The fourth electron miniband of a nonpolar GaN/AlGaN superlattice with eight layers in 7.5 nm

At zero in-plane momentum, an electron's envelope u(z) has H = −(d/dz) p (d/dz) + V, with p = (38.1/m) meV nm² for a relative mass m. These model layers repeat without end:

layer | material | d (nm) | V (meV) | m
1 | Al0.5Ga0.5N | 0.5 | 850 | 0.26
2 | GaN | 1 | 0 | 0.2
3 | Al0.5Ga0.5N | 0.8 | 850 | 0.26
4 | GaN | 1.5 | 0 | 0.2
5 | Al0.5Ga0.5N | 0.5 | 850 | 0.26
6 | Al0.1Ga0.9N | 1.2 | 160 | 0.21
7 | Al0.5Ga0.5N | 0.8 | 850 | 0.26
8 | GaN | 1.2 | 0 | 0.2

Enclose miniband 4 for all Bloch vectors, in meV.

All bounds are rounded outwards (lower ones down, upper ones up). Widths, gaps and percentages come from the printed bounds.

A free (Neumann) cut lets u jump, so it can only lower the levels. A hard (Dirichlet) one forces u = 0, and can only raise them. Neither leaves any dependence on the Bloch vector. Cutting all eight interfaces leaves boxes with levels V + p(jπ/d)², from j = 0 if free and j = 1 if hard. Here p ≈ 146.538, 190.50, 146.538, 190.50, 146.538, 181.43, 146.538, 190.50 and pπ²/d² ≈ 5785.1, 1880.2, 2259.8, 835.63, 5785.1, 1243.5, 2259.8, 1305.7. Rounded outwards, the free levels start 0, 0, 0, 160, 835 and the hard ones 836, 1306, 1404, 1881, 3110.

Cutting through the middles of layers 1, 3, 5 and 7 leaves four wells.

between layers | lowest free levels ≥ | lowest hard levels ≤
1 and 3 | 279.1, 1249.0 | 665.1, 2716.6
3 and 5 | 192.4, 842.2 | 393.6, 1596.4
5 and 7 | 360.2, 1097.8 | 669.7, 2226.9
7 and 1 | 238.3, 1056.8 | 530.0, 2159.0

Sorted, these put miniband 4 in [360.2, 669.7] and miniband 5 above 842.2, which proves a gap between them.

Each level is certified by a count. A layer's solution with end values u and w gives ⟨H − E⟩ = a(u² + w²) − 2buw, where q = √(|E − V|/p), a = pq cot qd and b = pq/sin qd (hyperbolic if E < V). Adding these forms gives an exact Schur complement, a cyclic matrix in which neighbouring interfaces couple by −b (the last by +b if u is antiperiodic). So the levels below E number Σ ⌊qd/π⌋, over layers with E > V, plus that matrix's negative pivots (Wittrick–Williams).

By Floquet theory the bottom of miniband 4 is the fourth antiperiodic level. At E = 525.9, with p and q unrounded in the later columns:

layer | E − V | q | qd | a | b
1 | −324.1 | 1.4872 | 0.744 | 345.20 | 267.71
2 | 525.9 | 1.6615 | 1.662 | −28.79 | 317.83
3 | −324.1 | 1.4872 | 1.190 | 262.41 | 146.17
4 | 525.9 | 1.6615 | 2.492 | −416.95 | 523.48
5 | −324.1 | 1.4872 | 0.744 | 345.20 | 267.71
6 | 365.9 | 1.4201 | 1.704 | −34.57 | 259.96
7 | −324.1 | 1.4872 | 1.190 | 262.41 | 146.17
8 | 525.9 | 1.6615 | 1.994 | −142.50 | 347.12

From the interface before layer 1, the diagonal is 202.70, 316.41, 233.62, −154.54, −71.75, 310.63, 227.84, 119.91 and the corner entry 347.12. These rounded entries have pivots 203, −37.2, 2952, −162, 1622, 266, −25.8, 0.98, of the same signs as the exact ones, so the count is 0 + 3 = 3 and the bottom is above 525.9.

The top of miniband 4 is the fourth periodic level. At E = 579.4:

layer | E − V | q | qd | a | b
1 | −270.6 | 1.3589 | 0.679 | 336.84722 | 271.68501
2 | 579.4 | 1.7440 | 1.744 | −58.11909 | 337.27367
3 | −270.6 | 1.3589 | 1.087 | 250.22003 | 151.51487
4 | 579.4 | 1.7440 | 2.616 | −572.75831 | 662.13879
5 | −270.6 | 1.3589 | 0.679 | 336.84722 | 271.68501
6 | 419.4 | 1.5204 | 1.824 | −71.52285 | 284.96782
7 | −270.6 | 1.3589 | 1.087 | 250.22003 | 151.51487
8 | 579.4 | 1.7440 | 2.093 | −191.09615 | 383.26680

From the interface before layer 1, the diagonal is 145.75107, 278.72813, 192.10094, −322.53828, −235.91109, 265.32437, 178.69718, 59.12388 and the corner entry −383.26680. These rounded entries have pivots 146, −228, 692, −356, 997, 191, −246, −0.0051, of the same signs as the exact ones, so the count is 0 + 4 = 4 and the top is below 579.4.

Bisecting on the same count gives the levels for each choice of cut:

cut at | bottom ≥ | top ≤ | excess over the last row's width | time
every interface | 160 | 1881 | 3120% | –
every barrier | 360.2 | 669.7 | 479% | 0.6 s
middle of layer 1 only | 515.4 | 585.3 | 31% | 0.1 s on average
middle of layer 2 only | 498 | 996 | 832% | –
middle of layer 3 only | 525.7 | 592.3 | 25% | –
middle of layer 4 only | 497 | 1006 | 852% | –
middle of layer 5 only | 512 | 615 | 93% | –
middle of layer 6 only | 521 | 990 | 778% | –
middle of layer 7 only | 497.7 | 581.9 | 58% | –
middle of layer 8 only | 525 | 1004 | 796% | –
no cut | 525.96 | 579.40 | – | 90 ms

The free cut in layer 7 loses about 28 at the bottom. Adding γu² just after it and subtracting γu² just before it changes nothing in the uncut crystal, but makes the bound 524.01 at γ = −760, 525.96 at γ = −1500 and 525.38 at γ = −3100 meV nm. These γ are chosen from the uncut crystal's edge state, as about half, once and twice its p(du/dz)/u ≈ −1526 there.

With no cut, the bottom is also at most 525.97 and the top at least 579.39, so the width lies in [53.42, 53.44]. Miniband 3 ends in [497.69, 497.70], so the gap below lies in [28.26, 28.28]. Miniband 5 starts in [1006.41, 1006.42], so the gap above lies in [427.01, 427.03].